Ground-state bootstrap of two coupled Kerr oscillators with two-photon driving

Bosonic modes a and b have, with no cut-off on the number of quanta,
  H = a†²a² − a†a − 0.5(a†² + a²) + b†²b² − b†b − 0.5(b†² + b²) − 2(a†b† + ab).
Bound its lowest eigenvalue E₀ on both sides.

Bounds, including derived ones, are rounded outwards (lower ones down, upper ones up). Widths and growth factors come from the printed numbers, and keep two significant digits.

Means are taken in a ground state, averaged over (a, b) → (−a, −b), (a, b) → (b, a) and complex conjugation, so they are real. The equations of motion are
  [a, H] = 2a†a² − a† − a − 2b†
  [b, H] = 2b†b² − 2a† − b† − b
Stationarity, ⟨[O, H]⟩ = 0, gives
  O = a²: 4⟨a†a³⟩ − 2⟨a†a⟩ − 4⟨b†a⟩ − 1 = 0
  O = ab: 2⟨a†a²b⟩ + 2⟨b†ab²⟩ − 2⟨a†a⟩ − 2⟨ab⟩ − 2⟨b†a⟩ − 2⟨b†b⟩ − 2 = 0
  O = b²: 4⟨b†b³⟩ − 4⟨b†a⟩ − 2⟨b†b⟩ − 1 = 0
No operator lowers the ground energy, so ⟨O†[H, O]⟩ ≥ 0:
  O = a: −2⟨a†²a²⟩ + ⟨a²⟩ + ⟨a†a⟩ + 2⟨ab⟩ ≥ 0
  O = a†: 2⟨a†²a²⟩ − ⟨a²⟩ + 3⟨a†a⟩ − 2⟨ab⟩ − 1 ≥ 0
  O = a†a: 2⟨a²⟩ + 2⟨ab⟩ ≥ 0
  O = a†b: 2⟨a†²b†a²b⟩ − 2⟨a†b†²ab²⟩ + 2⟨a†a²b⟩ − ⟨b†a²b⟩ + ⟨a†ab²⟩ + 4⟨a†b†ab⟩ − 2⟨b†ab²⟩ − 2⟨b†²b²⟩ + 4⟨ab⟩ + ⟨b²⟩ ≥ 0

For a short certificate, H equals −9.8 + v†Gv, where the positive pivots of G's Gaussian elimination show that it is a sum of squares:
  v = (b², ab, a², b†b, b†a, a†b, a†a, 1), G = [0.447, −0.002, 0.079, 0, 0, −0.193, −0.003, −0.5; −0.002, 0.462, −0.002, 0.193, 0.003, 0.003, 0.193, −2; 0.079, −0.002, 0.447, −0.003, −0.193, 0, 0, −0.5; 0, 0.193, −0.003, 0.553, −0.172, 0.174, −0.383, −0.8525; 0, 0.003, −0.193, −0.172, 0.152, −0.079, 0.174, 0.172; −0.193, 0.003, 0, 0.174, −0.079, 0.152, −0.172, 0.172; −0.003, 0.193, 0, −0.383, 0.174, −0.172, 0.553, −0.8525; −0.5, −2, −0.5, −0.8525, 0.172, 0.172, −0.8525, 9.8], pivots ≈ 0.45, 0.46, 0.43, 0.47, 0.0017, 0.0024, 0.0063, 0.068
So E₀ ≥ −9.8.

By themselves, squares O†O with O above degree 2 add nothing, since their leading terms can't cancel. They count in the rows that impose both ⟨O†O⟩ ≥ 0 and ⟨O†[H, O]⟩ ≥ 0. The table has the least and greatest ⟨H⟩ that the constraints allow, for all O up to a degree, from exactly checked semidefinite duals. The width between them is relative to 1.25, the best upper bound's gain over the best coherent state, whose energy is about −8.

constraints | free moments | lower | upper | width | seconds
squares only | 15 | −9.326 | none | — | 0.03
both, degree 2 | 21 | −9.322 | −3.99 | 4.3 | 0.06
both, degree 3 | 44 | −9.290 | −8.82 | 0.38 | 0.2
both, degree 4 | 78 | −9.24772 | −9.221 | 0.021 | 1
both, degree 5 | 125 | −9.24759948 | −9.2431 | 0.0036 | 10
both, degree 6 | 187 | −9.24759948 | −9.24759947 | 8.0×10⁻⁹ | 81

A trial state with 30 oscillator states a mode gives E₀ ≤ −9.24759947. With constraints left out at degree 4, each bound's distance from the opposite end of the best interval, [−9.24759948, −9.24759947], grows by the factor in brackets:

restriction | lower | upper
O above degree 2 only annihilates | −9.312 (×530) | −8.02 (×46)
O above degree 2 has at most one creation operator | −9.2527 (×42) | −9.09 (×5.9)
no O above degree 2 mixes modes | −9.271 (×190) | −7.09 (×81)
⟨O†[H, O]⟩ ≥ 0 only to degree 3, stationarity kept | −9.24778 (×1.5) | −9.221 (×1.0)
⟨O†O⟩ only to degree 3 | −9.2519 (×36) | −9.166 (×3.1)

With ⟨H⟩ at most the trial state's energy, the constraints bound other means, beside uncertified values.

mean of | certified at degree 4 | an optimum with squares only
a†a | [2.19086, 2.19116] | 2.22
a†²a² | [3.8646, 3.8661] | 3.85
a†² + a² | [3.4356, 3.4370] | 3.44
a†b + b†a | [3.7652, 3.7670] | 3.80
a†b† + ab | [4.57972, 4.58030] | 4.58
a†b†ab | [5.3373, 5.3384] | 5.38

The best coherent state, rounded to a = 1.4 and b = 1.4, gives E₀ ≤ −7.996. The ratio ⟨a†²a²⟩/⟨a†a⟩² is in [0.8049, 0.8055], so the number distribution is narrower than Poisson's. The covariance of a†a and b†b is positive, in [0.5361, 0.5386].